A ladder of bounds on the lowest ¹Σ⁺, ³Σ⁺ and ³Π levels of He₄H₂⁸⁺ (line, R = 1.25 bohr)

Two electrons move in the continuum around fixed nuclei: He(1), He(2), H(1), He(3), H(2) and He(4) lie on a line in that order, with spacing R, where R = 1.25. In atomic units Ĥ = h₁ + h₂ + 1/r₁₂, with h = −∇²/2 − 2/r_He(1) − 2/r_He(2) − 1/r_H(1) − 2/r_He(3) − 1/r_H(2) − 2/r_He(4). Energies omit the nuclear repulsion, 4·2/1.25 + 4/1.25 + 1/2.5 + 2/2.5 + 2·4/2.5 + 2·2/3.75 + 4/3.75 + 2/5 + 4/5 + 4/6.25 ≈ 17.973. The point group is C∞v, of whose rotations about the z axis only multiples of 45° are used to sort the states. In each of the sectors ¹Σ⁺ (totally symmetric), ³Σ⁺ and ³Π (transforming like x), the levels are E₀ ≤ E₁ ≤ …, with each multiplet counted once. Enclose E₀.

Bounds are rounded outwards (lower ones and ρ down, upper ones up). Percentage gaps come from the printed numbers.

The simplest bound unites the centres. With the hydrogen-like g_A = −∇²/2 − 10/r_A, h = (1/5)g_He(1) + (1/5)g_He(2) + (1/10)g_H(1) + (1/5)g_He(3) + (1/10)g_H(2) + (1/5)g_He(4), so dropping the repulsion and filling each g's shells gives at least −100 for singlets (1s²) and −62.5 for triplets (1s 2s). The states of h below −2.51 are counted by the eigenvalues above 1 of its Birman–Schwinger kernel. Expanding that in 2310 Sturmians, with a bound on the rest, shows that eigenvalue number 17 is at most 0.986, so there are only 16: 8×σ + 3×π + δ. Gaussian orbitals |i⟩ approximate those, and 2×π + σ more allow for correlation. Bounds on their residuals prove h ≥ Σ eᵢ|i⟩⟨i| − 2.51(1 − P), where P projects on all 21. These are the main ones used below, with their radius about the centre of charge, their mean inverse distance from each kind of centre (which shows where they sit) and their e:

orbital | √⟨r²⟩ | ⟨1/r_He(1)⟩ | ⟨1/r_He(2)⟩ | ⟨1/r_H(1)⟩ | ⟨1/r_He(3)⟩ | ⟨1/r_H(2)⟩ | ⟨1/r_He(4)⟩ | e
1σ | 1.91 | 0.87 | 1.67 | 0.86 | 0.62 | 0.34 | 0.23 | −5.995
2σ | 1.45 | 0.45 | 0.66 | 0.77 | 1.72 | 0.75 | 0.38 | −5.741
3σ | 2.62 | 0.67 | 0.49 | 0.63 | 0.53 | 0.83 | 1.00 | −4.851
4σ | 2.78 | 1.03 | 0.67 | 0.55 | 0.54 | 0.55 | 0.88 | −4.676
1π | 1.9 | 0.41 | 0.61 | 0.69 | 0.61 | 0.41 | 0.28 | −3.631
2π | 2.3 | 0.45 | 0.57 | 0.51 | 0.56 | 0.49 | 0.33 | −3.295

¹Σ⁺ has 9·10/2 (σ⊗σ) + 5·6/2 (π⊗π) + 1·2/2 (δ⊗δ) = 61 configurations. ³Σ⁺ has 9·8/2 (σ⊗σ) + 5·4/2 (π⊗π) = 46 configurations. ³Π has 9·5 (σ⊗π) + 5·1 (π⊗δ) = 50 configurations. Without repulsion a configuration has its bare energy, the sum of its e. A state with an electron outside P is only known to lie above −5.995 − 2.51 = −8.505, a ceiling on every bound from these orbitals. Bazley's projection restores part of the repulsion: by Cauchy–Schwarz, 1/r₁₂ is at least the operator that is (Q r₁₂ Q)⁻¹ on a set Q of configurations and 0 elsewhere, so that replacement lowers every level.

Alone in Q, a configuration is lifted by 1/⟨r₁₂⟩, which is less than its true ⟨1/r₁₂⟩, while the others stay at their bare energies. The lowest few are:

sector | configuration | bare | ⟨r₁₂⟩ | bare + 1/⟨r₁₂⟩ | ⟨1/r₁₂⟩
¹Σ⁺ | (1σ)² | −5.995 − 5.995 = −11.990 | 1.488 | −11.32 | 1.00
¹Σ⁺ | 1σ 2σ | −5.995 − 5.741 = −11.736 | 1.859 | −11.20 | 0.849
¹Σ⁺ | (2σ)² | −5.741 − 5.741 = −11.482 | 1.675 | −10.88 | 0.999
¹Σ⁺ | 1σ 3σ | −5.995 − 4.851 = −10.846 | 3.090 | −10.52 | 0.568
³Σ⁺ | 1σ 2σ | −5.995 − 5.741 = −11.736 | 2.780 | −11.38 | 0.399
³Σ⁺ | 1σ 3σ | −5.995 − 4.851 = −10.846 | 3.261 | −10.54 | 0.409
³Σ⁺ | 1σ 4σ | −5.995 − 4.676 = −10.671 | 2.940 | −10.33 | 0.475
³Σ⁺ | 2σ 3σ | −5.741 − 4.851 = −10.592 | 2.808 | −10.24 | 0.458
³Π | 1σ 1π | −5.995 − 3.631 = −9.626 | 2.279 | −9.19 | 0.529
³Π | 2σ 1π | −5.741 − 3.631 = −9.372 | 2.248 | −8.93 | 0.533
³Π | 1σ 2π | −5.995 − 3.295 = −9.290 | 2.609 | −8.91 | 0.492
³Π | 2σ 2π | −5.741 − 3.295 = −9.036 | 2.566 | −8.65 | 0.492

With Q made of all configurations of the lowest orbitals (91 s in all), each sector's first two levels are bounded as follows:

orbitals | size of Q in ¹Σ⁺ | E₀ ≥ | E₁ ≥ | size of Q in ³Σ⁺ | E₀ ≥ | E₁ ≥ | size of Q in ³Π | E₀ ≥ | E₁ ≥
1 | 1 | −11.736 | −11.482 | 0 | −11.736 | −10.846 | 0 | −9.626 | −9.372
2 | 3 | −11.417 | −10.981 | 1 | −11.377 | −10.846 | 0 | −9.626 | −9.372
3 | 6 | −11.407 | −10.976 | 3 | −11.366 | −10.671 | 0 | −9.626 | −9.372
4 | 10 | −11.402 | −10.959 | 6 | −11.360 | −10.551 | 0 | −9.626 | −9.372
7 | 16 | −11.400 | −10.931 | 10 | −11.356 | −10.546 | 5 | −9.290 | −9.183
11 | 31 | −11.396 | −10.915 | 22 | −11.354 | −10.545 | 14 | −9.183 | −8.953
16 | 43 | −11.396 | −10.905 | 31 | −11.354 | −10.545 | 27 | −9.178 | −8.945
18 | 47 | −11.396 | −10.905 | 34 | −11.354 | −10.545 | 36 | −9.176 | −8.942
21 | 61 | −11.394 | −10.894 | 46 | −11.353 | −10.545 | 50 | −9.171 | −8.939

For a normalized ψ of K symmetrized correlated Gaussians, λ = ⟨Ĥ⟩ is an upper bound and r = (Ĥ − λ)ψ is the residual. If λ < ρ ≤ E₁, then (Ĥ − E₀)(Ĥ − ρ) ≥ 0, which gives Temple's E₀ ≥ λ − ‖r‖²/(ρ − λ). Even with half its kinetic energy, h is certified to stay above −10.7. So with T the electrons' kinetic energy and any s > 0, Ĥ + c ≥ (T + s)/2 for c = 21.4 + s/2. Dividing the product by Ĥ + c discounts the residual's short wavelengths, and gives the weighted bound E₀ ≥ λ − μ(ρ + c)/(ρ − λ) for a certified μ ≥ 2⟨r|(T + s)⁻¹|r⟩. Both norms are rounded up far enough to cover the rounding of λ.

¹Σ⁺ has ρ = −10.894, s = 5 and c = 23.9:

K | λ | ‖r‖² | μ | Temple's bound | weighted bound | seconds
4 | −11.131 | 10.1 | 0.299 | −53.8 | −27.540 | 0.2
8 | −11.261 | 6.97 | 0.144 | −30.3 | −16.365 | 0.5
16 | −11.328 | 5.03 | 0.0708 | −23.0 | −13.450 | 1.1
32 | −11.361 | 3.92 | 0.0274 | −19.76 | −12.125 | 2.5
64 | −11.373 | 2.07 | 0.00750 | −15.70 | −11.577 | 6.4
128 | −11.3762 | 1.07 | 0.00126 | −13.60 | −11.4102 | 21
256 | −11.37673 | 0.407 | 0.000141 | −12.220 | −11.38053 | 65

In the last row ρ − λ = 0.48273, so the weighted bound subtracts 0.000141·13.006/0.48273 ≤ 0.00380.

³Σ⁺ has ρ = −10.545, s = 5 and c = 23.9:

K | λ | ‖r‖² | μ | Temple's bound | weighted bound | seconds
4 | −11.120 | 10.1 | 0.291 | −28.7 | −17.879 | 0.2
8 | −11.242 | 6.99 | 0.135 | −21.3 | −13.829 | 0.4
16 | −11.305 | 5.16 | 0.0532 | −18.10 | −12.240 | 0.8
32 | −11.330 | 3.26 | 0.0182 | −15.49 | −11.640 | 1.8
64 | −11.3388 | 1.75 | 0.00419 | −13.55 | −11.4093 | 5.1
128 | −11.3405 | 0.940 | 0.000724 | −12.53 | −11.3527 | 16
256 | −11.34083 | 0.344 | 7.64×10⁻⁵ | −11.774 | −11.34212 | 57

In the last row ρ − λ = 0.79583, so the weighted bound subtracts 7.64×10⁻⁵·13.355/0.79583 ≤ 0.00129.

³Π has ρ = −8.939, s = 5 and c = 23.9 (its Gaussians also reach ³Φ, which Bazley's bound puts above −8.505):

K | λ | ‖r‖² | μ | Temple's bound | weighted bound | seconds
4 | −8.964 | 5.36 | 0.189 | −223.4 | −122.070 | 0.3
8 | −9.074 | 3.90 | 0.0905 | −38.0 | −19.104 | 0.6
16 | −9.127 | 2.93 | 0.0466 | −24.8 | −12.836 | 1.5
32 | −9.150 | 1.87 | 0.0164 | −18.02 | −10.313 | 3.4
64 | −9.157 | 1.05 | 0.00475 | −13.98 | −9.483 | 8.9
128 | −9.1598 | 0.550 | 0.00109 | −11.66 | −9.2337 | 27
256 | −9.1602 | 0.227 | 0.000192 | −10.19 | −9.1732 | 97

In the last row ρ − λ = 0.2212, so the weighted bound subtracts 0.000192·14.961/0.2212 ≤ 0.0130.

Here are the lower bounds together. In brackets is each one's gap to the best upper bound, relative to the ionization energy (the ion's ground energy, from a separate trial function, less this level's upper bound: −5.992 + 11.376 = 5.384 for ¹Σ⁺, −5.992 + 11.340 = 5.348 for ³Σ⁺, −5.992 + 9.160 = 3.168 for ³Π).

method | ¹Σ⁺ | ³Σ⁺ | ³Π
united centres | −100 (1646%) | −62.5 (957%) | −62.5 (1684%)
bare | −11.990 (11%) | −11.736 (7.4%) | −9.626 (15%)
Bazley, one configuration | −11.736 (6.7%) | −11.377 (0.68%) | −9.372 (6.7%)
Bazley, 21 orbitals | −11.394 (0.32%) | −11.353 (0.23%) | −9.171 (0.34%)
Temple | −12.220 (16%) | −11.774 (8.1%) | −10.19 (33%)
weighted | −11.38053 (0.071%) | −11.34212 (0.024%) | −9.1732 (0.41%)
E₀ ∈ | [−11.38053, −11.37673] | [−11.34212, −11.34083] | [−9.171, −9.1602]

³Σ⁺ − ¹Σ⁺ is in [0.03461, 0.03970], and the first row whose bound on ³Σ⁺ proves that order is "Bazley, 21 orbitals". ³Π − ¹Σ⁺ is in [2.20573, 2.22033], and the first row whose bound on ³Π proves that order is "bare". Adding at least 17.973 for the centres puts ¹Σ⁺ above 6.592, at least 10.592 above separated ground-state He⁺ + He⁺ + He²⁺ + He²⁺ + H⁺ + H⁺ (−2 − 2 = −4). Adding at least 17.973 for the centres puts ³Σ⁺ above 6.630, at least 10.630 above separated ground-state He⁺ + He⁺ + He²⁺ + He²⁺ + H⁺ + H⁺. The lowest triplet is ³Σ⁺, as the same methods give ³Π ≥ −9.171 and at least −8.505 in every other sector. The last trial functions have these means, which are not bounds (Σ runs over the electrons, and equivalent centres are averaged):

state | kinetic energy | r₁₂ | 1/r₁₂ | Σ1/r_He(1) | Σ1/r_He(2) | Σ1/r_H(1) | Σ1/r_He(3) | Σ1/r_H(2) | Σ1/r_He(4)
¹Σ⁺ | 3.984 | 2.78 | 0.421 | 1.365 | 2.304 | 1.620 | 2.258 | 1.081 | 0.614
³Σ⁺ | 4.164 | 2.94 | 0.373 | 1.383 | 2.273 | 1.543 | 2.322 | 1.120 | 0.630
³Π | 3.198 | 2.91 | 0.402 | 1.297 | 2.191 | 1.419 | 1.205 | 0.831 | 0.563